Bounds on the magnetization of the extended Hubbard model on the orthogonal-dimer chain at n = 1

Spin-½ electrons move on an infinite one-dimensional lattice with sites A, B, C and D in each cell. Each cell's bonds, with the far end's cell offset in brackets, are of three types:
  α (sides): A–B, A–C, B–D, C–D
  β (dimers): B–C
  γ (dimers): D–A(1)
Each site has three bonds.

  H = Σ_bonds [−t T_ij + V q_i q_j] + Σ_sites (U/2) q_i²,

with T_ij = Σ_σ (c†_iσ c_jσ + h.c.) and q_i = n_i − 1. Here t = 1, V = 1 and U = 1. There is n = 1 electron per site. Let m be twice the total Sᶻ per site, and e(m) the lowest energy per site at that m. How large can m be in a ground state, with and without a field term −b m?

Bounds are rounded outwards (lower ones down, upper ones up), and the lines' intercepts down; a tiny safety margin can shift even round values. Percentages come from the printed numbers, and the percentage of saturation is rounded up.

Lower bounds come from Anderson's argument. In a symmetry-averaged state equivalent terms have equal means, so one cell of H − μ Σ q_i − 2bSᶻ has the same mean as any cluster operator h with the same total coefficient for each type of term. That mean is at least the lowest level of h over all particle numbers. The equivalent sites are A ~ D and B ~ C. The coefficients are optimized on the sites B0 C0 D0 A1, and then on A0 B0 C0 D0 A1 B1 C1 D1, there with T_ij and S_i·S_j allowed on further pairs (S_i the spin at i), in 9 s a point. Sites are named by position, so B1 is site B of cell 1. Upper bounds are from matrix-product states of bond dimension up to 56. The gap between the two is given relative to the energy 1.3646 that the lowest trial state gains over uncorrelated sites, filled at random so as to minimize just the on-site terms. These have energy 0.

At m = 1/4, with sites numbered from 1 as listed, the coefficients on four sites, at μ = 0.67 and b = 0.3, round to
  h = −4(T_13 + T_23)/2 − T_12 − T_34 + 0.75 q_3² + 0.25 q_4² + (q_1² + q_2²)/2 + 4(q_1 q_3 + q_2 q_3)/2 + q_1 q_2 + q_3 q_4 − 1.43 q_3 + 0.09 q_4 − 1.34(q_1 + q_2)/2 − 1.29 Sᶻ_3 + 0.09 Sᶻ_4 − 1.2(Sᶻ_1 + Sᶻ_2)/2.
With 0, 1, 2, … electrons the lowest levels are about 10.68, 0.89, −6.21, −6.708, −6.713, −6.706, −5.72, −1.52, 5.32. The proved minimum gives e ≥ [−6.7127 + 0.3]/4 ≥ −1.6032. A separate certificate, not shown, has less rounded coefficients, and its own minimum over all particle numbers gives −1.6020.

At m = 5/6, the coefficients on four sites, at μ = −0.24 and b = 2.62, round to
  h = −4(T_13 + T_23)/2 − T_12 − T_34 + 1.5 q_3² − 0.5 q_4² + (q_1² + q_2²)/2 + 4(q_1 q_3 + q_2 q_3)/2 + q_1 q_2 + q_3 q_4 + 0.62 q_3 − 0.14 q_4 + 0.48(q_1 + q_2)/2 − 8.48 Sᶻ_3 − 2 Sᶻ_4 − 10.48(Sᶻ_1 + Sᶻ_2)/2.
The levels are about 7.04, −4.79, −8.16, −10.22, −10.480, −10.462, −9.12, −3.60, 8.96. The proved minimum gives e ≥ [−10.4801 + 2.62 × 10/3]/4 ≥ −0.4367. A separate certificate with less rounded coefficients gives −0.4364.

The table's other lower bounds, including all those on 8 sites, come from separate certificates that are not shown. Unless stated otherwise, what follows uses the better lower bound in each row. Full polarization is m = 1. Each certificate holds at every m, as a line of slope b below e(m).
m | lower bound, 4 sites | lower bound, 8 sites | upper bound | gap | the better bound's line
0 | −1.6211 | −1.4225 | −1.3646 | 4.2% | −1.4225
1/4 | −1.6020 | −1.3659 | −1.3162 | 3.6% | −1.5282 + 0.649m
1/2 | −1.3091 | −1.1296 | −1.0893 | 3.0% | −1.8736 + 1.488m
2/3 | −0.8727 | −0.7844 | −0.7599 | 1.8% | −2.2151 + 2.146m
3/4 | −0.6546 | −0.6037 | −0.5784 | 1.9% | −2.3782 + 2.366m
5/6 | −0.4364 | −0.4025 | −0.3892 | 0.97% | −2.4142 + 2.414m
The fully polarized state is a single product state, with e(1) = 0 exactly.

Without a field, no line may lie above a trial energy at the ground state's m. Here the state with m = 0 reaches −1.3646, so m ≤ (−1.3646 + 1.5282)/0.649 ≤ 0.26. That is 26% of saturation at most. By convexity and spin reversal e(0) is the minimum, so full polarization costs at least 0.0000 + 1.3646 = 1.3646 and at most 0.0000 + 1.4225 = 1.4225 per site. To beat the state with m = 5/6, saturation needs b ≥ (0.0000 + 0.3892)/(1/6) ≥ 2.335.

In a field, m minimizes e − bm. A line a + sm and a trial value Φ of e − bm then require a + (s − b)m ≤ Φ.
  At b = 0.5 the state with m = 1/4 reaches −1.4412, so m ≥ (−1.4412 + 1.4225)/(0 − 0.5) ≥ 0.03 and m ≤ (−1.4412 + 1.8736)/(1.488 − 0.5) ≤ 0.44.
  At b = 1 the state with m = 1/2 reaches −1.5893, so m ≥ (−1.5893 + 1.5282)/(0.649 − 1) ≥ 0.17 and m ≤ (−1.5893 + 2.2151)/(2.146 − 1) ≤ 0.55.
  At b = 1.4 the state with m = 1/2 reaches −1.7893, so m ≥ (−1.7893 + 1.5282)/(0.649 − 1.4) ≥ 0.34 and m ≤ (−1.7893 + 2.2151)/(2.146 − 1.4) ≤ 0.58.
  At b = 1.9 the state with m = 1/2 reaches −2.0393, so m ≥ (−2.0393 + 1.5282)/(0.649 − 1.9) ≥ 0.40 and m ≤ (−2.0393 + 2.2151)/(2.146 − 1.9) ≤ 0.72.

Convexity also brackets the field that holds a given m between chords (lower limits under 0.01 are left out):
  m = 1/4: b ≤ (−1.0893 + 1.3659)/0.25 ≤ 1.11
  m = 1/2: b ≥ (−1.1296 + 1.3162)/0.25 ≥ 0.74 and b ≤ (−0.5784 + 1.1296)/0.25 ≤ 2.21
  m = 2/3: b ≥ (−0.7844 + 1.0893)/(1/6) ≥ 1.82 and b ≤ (0.0000 + 0.7844)/(1/3) ≤ 2.36
  m = 3/4: b ≥ (−0.6037 + 1.0893)/0.25 ≥ 1.94 and b ≤ (0.0000 + 0.6037)/0.25 ≤ 2.42
  m = 5/6: b ≥ (−0.4025 + 0.7599)/(1/6) ≥ 2.14 and b ≤ (0.0000 + 0.4025)/(1/6) ≤ 2.42